Weighted clusters for the spin-1/2 Heisenberg model on a bond-depleted body-centred cubic lattice, J = (1, 1)

Spins 1/2 sit on an infinite body-centred cubic lattice with 1/2 of its bonds removed. Its 3D cell has four sites (A1, A2, B1, B2), and B1(1,1,1) is B1 shifted by (1,1,1) cells. Each cell's eight bonds form two symmetry classes:
class 1, J₁ = 1: A1–B1, A1–B1(1,1,1), A2–B2, A2–B2(0,−1,0) (making chains)
class 2, J₂ = 1: A1–A2, A1–A2(0,1,0), A1–A2(0,0,−1), A1–A2(1,1,0) (making a connected net)
H = Σ J Sᵢ·Sⱼ counts each bond once, with ħ = 1. Bound the ground-state energy per site, e.

Bounds are rounded outwards (lower ones down, upper ones up), and a tiny safety margin can shift even round values. Unless stated otherwise, gaps and percentages come from the printed numbers.

Let c₁, c₂ be the means of ⟨S·S⟩ over each class. Then e = c₁ + c₂. Adding angular momenta shows 2c₁ + 2c₂ ≥ −3/2 on a four-arm star (A1, A2, B1, A2(0,1,0), B1(1,1,1)). Multiplying by 0.5 gives e ≥ −0.7500.

Any state bounds e from above. These repeat a unit along the given cell vectors, perhaps with commuting or disjoint gates on top, so that interval arithmetic can evaluate them on the infinite lattice.
optimized unit | repeated by | e ≤
four unentangled spins | (1,0,0) (0,1,0) (0,0,1) | −0.5 + 10⁻⁶
four spins with 8 commuting gates exp(−iθSᶻSᶻ), one a bond, in local axes | (1,0,0) (0,1,0) (0,0,1) | −0.6173
one 16-site cluster | (1,2,0) (1,0,0) (0,1,2) | −0.5820
one 16-site cluster joined by four 4-site gates | (1,2,2) (1,2,0) (1,0,0) | −0.6169

For Anderson's cluster bound, spread one cell's total couplings, 4 for c₁ and 4 for c₂, over the matching terms in a cluster, to make an operator W. Averaged over its symmetry copies, ⟨W⟩ = 4e in the ground state, so e ≥ λ/4 for its lowest eigenvalue λ. The weights can be tuned, and other terms added with weights that cancel over equivalent places, since neither changes that average. These are six of 50 clusters tried with tuned weights, each the best trade-off of bound and simplicity in its size range, except V, picked as a weaker contrast:
I, A1 with four of its six neighbours: A1, A2(0,0,−1), A2(1,1,0), B1, B1(1,1,1)
II, A1 with its six neighbours and one further site: A1, A2(0,0,−1), A2(1,1,0), A2, A2(0,1,0), B1, B1(1,1,1), A1(−1,−1,−1)
III, A1 with its six neighbours and four further sites: A1, A2(0,0,−1), A2(1,1,0), A2, A2(0,1,0), B1, B1(1,1,1), A1(1,1,1), A1(−1,−1,−1), B1(−1,−1,−1), B1(2,2,2)
IV, A1 with its six neighbours and five further sites: A1, A2, A2(0,1,0), B2, A2(0,0,−1), A2(1,1,0), B1, B1(1,1,1), A1(1,1,1), A1(−1,−1,−1), B1(−1,−1,−1), B1(2,2,2)
V, a square with six of its twelve neighbours and three further sites: A1, A2, B2, A2(0,1,0), A1(−1,0,0), A1(0,0,1), A1(−1,−1,0), A1(0,1,1), A2(−1,0,0), A2(0,1,1), A1(−1,0,1), A2(0,0,−1), A2(1,1,0)
VI, A1 with its six neighbours and nine further sites: A1, A2, A2(0,1,0), B2, A2(0,0,−1), A2(1,1,0), B1, B1(1,1,1), A1(1,1,1), A1(−1,−1,−1), B2(0,1,0), B2(0,−1,0), B2(1,0,0), B2(0,0,−1), B2(1,1,0), B2(0,−1,−1)

The table has certified lower bounds on e, with the number of free weights in brackets. The gap is from a row's best bound to the best trial state's energy, relative to that energy's magnitude, 0.6173.
cluster | sites | bonds by class | equal weights | tuned weights | added pair terms | added four-site terms | gap | seconds
I | 5 | 2+2 | −0.7501 | none free | none free | none free | 22% | <0.1
II | 8 | 3+5 | −0.7430 | −0.6881 (5) | −0.6859 (10) | −0.6858 (39) | 11% | 0.4
III | 11 | 6+6 | −0.7324 | −0.6824 (4) | −0.6735 (8) | −0.6734 (28) | 9.1% | 1
IV | 12 | 8+6 | −0.7511 | −0.6815 (5) | −0.6721 (10) | −0.6719 (32) | 8.8% | 2
V | 13 | 2+14 | −0.8392 | −0.7774 (4) | −0.7558 (14) | not run | 22% | 2
VI | 16 | 12+6 | −0.7309 | −0.6723 (6) | −0.6603 (17) | not run | 7.0% | 24
On VI, tuned weights close 52% of the gap from −0.7309 and added pair terms 11%. The 12 sites of IV beat the 13 of V by 0.0839.

Number the sites of VI from 1 to 16. Each row's terms share its weight evenly.
for | terms | equal weight | mean in a ground state of that W | tuned weight
c₁ | 1–7, 1–8 | 2/3 | −0.273 | 2.7
c₁ | 2–4, 3–4 | 2/3 | −0.394 | 0.2
c₁ | 2–12, 3–11 | 2/3 | −0.450 | 0.2
c₁ | 5–14, 5–16, 6–13, 6–15 | 4/3 | −0.336 | 0.6
c₁ | 7–10, 8–9 | 2/3 | −0.488 | 0.3
c₂ | 1–2, 1–3 | 4/3 | −0.329 | 1.9
c₂ | 1–5, 1–6 | 4/3 | −0.281 | 2
c₂ | 5–10, 6–9 | 4/3 | −0.445 | 0.1
Equal weights let c₁ be −0.488 on 7–10 but −0.273 on the equivalent 1–7. Tuning gives these two terms the weights 0.15 and 1.4, and both means become −0.377 in a mixture of the tuned W's lowest states. For total Sᶻ = 0, 1, 2, 3, 4, W's lowest levels are −2.6899, −2.6899, −2.6899, −2.5896, −2.4576, and no other sector goes below the least of them. With these rounded weights, interval Cholesky factorization proves W ≥ −2.6899, so e ≥ −0.6725. The table's −0.6723 comes from a separate certificate, with the weights tuned to seven decimals.

That optimum still tells apart operators that the lattice makes equivalent. Added terms equalize the sets (a), (b) and (c) in turn, each the best of up to four tried, using four of the eleven further free weights.
set | added terms | mean just before its turn | weight
(a) | S·S on 1–13, 1–14, 1–15, 1–16 | 0.204 | −1.1
(a) | S·S on 2–7, 2–8, 3–7, 3–8 | 0.233 | 0.7
(a) | S·S on 9–13, 9–15, 10–14, 10–16 | 0.240 | 0.4
(b) | S·S on 1–11, 1–12 | 0.192 | −0.7
(b) | S·S on 5–8, 6–7 | 0.233 | 0.7
(c) | S·S on 1–9, 1–10 | 0.205 | −0.4
(c) | S·S on 2–3 | 0.242 | 0.4
The eight earlier weights are now 3.1, 0.2, 0.1, 0.4, 0.2, 2, 1.9, 0.1. With this rounding, W ≥ −2.6543, so e ≥ −0.6636, a gain of 0.0089. With unrounded weights, the three steps bring 44%, 29% and 27% of the gain. The table's −0.6603 comes from a separate certificate, with all 17 free weights tuned to seven decimals.

The best lower bound is the table's entry for VI with added pair terms, whose certificate isn't printed. So −0.6603 ≤ e ≤ −0.6173, which is 0.1173 to 0.1603 below the unentangled state's −0.5. Quantum Monte Carlo on 864 sites at temperature 1/40 gives an uncertified −0.6296 ± 0.0001, 71% of the way from the lower bound to the upper.
uncertified mean | optimum of cluster VI | best trial state | difference × coefficient in e
c₁ | −0.3762 | −0.3499 | 0.0263
c₂ | −0.2841 | −0.2674 | 0.0167
The last column adds up to 0.0430, which is cluster VI's gap.

Retuning cluster IV, without added terms, at other values of J₂ gives these bounds, beside its uncertified means:
J₂ | e ≥ | c₁ | c₂
0.25 | −0.4899 | −0.44 | −0.19
0.5 | −0.5451 | −0.42 | −0.24
0.75 | −0.6102 | −0.40 | −0.27
1.25 | −0.7571 | −0.37 | −0.31
1.5 | −0.8358 | −0.36 | −0.32
2 | −0.9996 | −0.33 | −0.33
Used as a trial state at another J₂, the original ground state has energy e + (c₂)(J₂ − 1), which can't be below that row's bound. Since e ≤ −0.6173, J₂ = 2 gives c₂ ≥ (−0.9996 + 0.6173)/1 ≥ −0.383 and J₂ = 0.25 gives c₂ ≤ (−0.4899 + 0.6173)/(−0.75) ≤ −0.169.